Eight electrons in a three-dimensional parabolic dot

N = 8 electrons have H = Σ½(pᵢ² + rᵢ²) + ΣV(rᵢⱼ) on ℝ³, in oscillator units, with V = 10/r for each of 28 pair distances r. This is Hooke's atom with ω = 1/100 in atomic units. E is the ground-state energy.

Bounds are rounded outwards (lower ones down, upper ones up), and the constants in the tangent bound in the safe direction. Gaps come from the printed numbers.

Filling shells gives 2 × 1.5 + 6 × 2.5 = 18 for V = 0, of which 16.5 is internal. Keeping fractions x of the internal kinetic energy and y of the trap leaves 16.5√(xy).

Tangent: convexity in r² gives 1/r ≥ 3/(2 × 4.4) − r²/(2 × 4.4³). Over 28 pairs that uses 8 × 10/4.4³ ≤ 0.93915 of the trap, so E ≥ 1.5 + 16.5√0.06085 + 420/4.4, at least 101.02.

Pairs: give them 0.9 of the kinetic energy and 0.99 of the trap, as 1.8p²/8 + 0.99r²/16 + 10/r each. Its levels are certified to be at least 3.6763 if even and 3.7009 if odd, and the Young diagram [2⁴] allows the most even pairs, (28 − 8)/2 = 10. So E ≥ 1.5 + 16.5√(0.1 × 0.01) + 10 × 3.6763 + 18 × 3.7009 ≥ 105.40. Giving them everything, as Hall and Post do, yields 105.60, which is better.

Onsager: centre a countercharge 8 on the centre of mass, ρ = 0, filling a ball of radius 4.4. Its potential is at least 12(1 − ρ²/58.08)/4.4, and its self-energy is 38.4/4.4. Spreading each electron in a ball of radius 4.4/∛8 costs at most 0.9∛8/4.4. As field energy is positive, ΣV + 0.93914 × ½Σρᵢ² ≥ 10 × (13.091 − 3.273) up to rounding, so E ≥ 1.5 + 16.5√0.06086 + 98.180, at least 103.75.

From above, take the closed-shell determinant at internal frequency Ω. By relative quanta q, with 1/r in units of √(Ω/2π):
q | pairs | ⟨1/r⟩ | product
0 | 7 | 2 | 14.000
1 | 18 | 4/3 | 24.000
2 | 3 | 7/6 | 3.500
The sum is 41.500, so the energy is 1.5 + 8.25(Ω + 1/Ω) + 165.561√Ω, and Ω = 0.21 gives E ≤ 118.39.

Relative to the shift 118.39 − 18, the gaps are 17% for the tangent, 13% for pairs and 15% for Onsager, so 105.60 ≤ E ≤ 118.39.

For other N:
N | free | tangent point | tangent bound | radius | Onsager | Ω | upper
4 | 8 | 3.55 | 28.96 | 3.55 | 28.08 | 0.29 | 33.92
7 | 15.5 | 4.2 | 79.78 | 4.2 | 81.09 | 0.22 | 93.49
9 | 21.5 | 4.55 | 124.40 | 4.55 | 128.91 | 0.2 | 146.17
16 | 46 | 5.5 | 337.48 | 5.5 | 363.14 | 0.17 | 397.80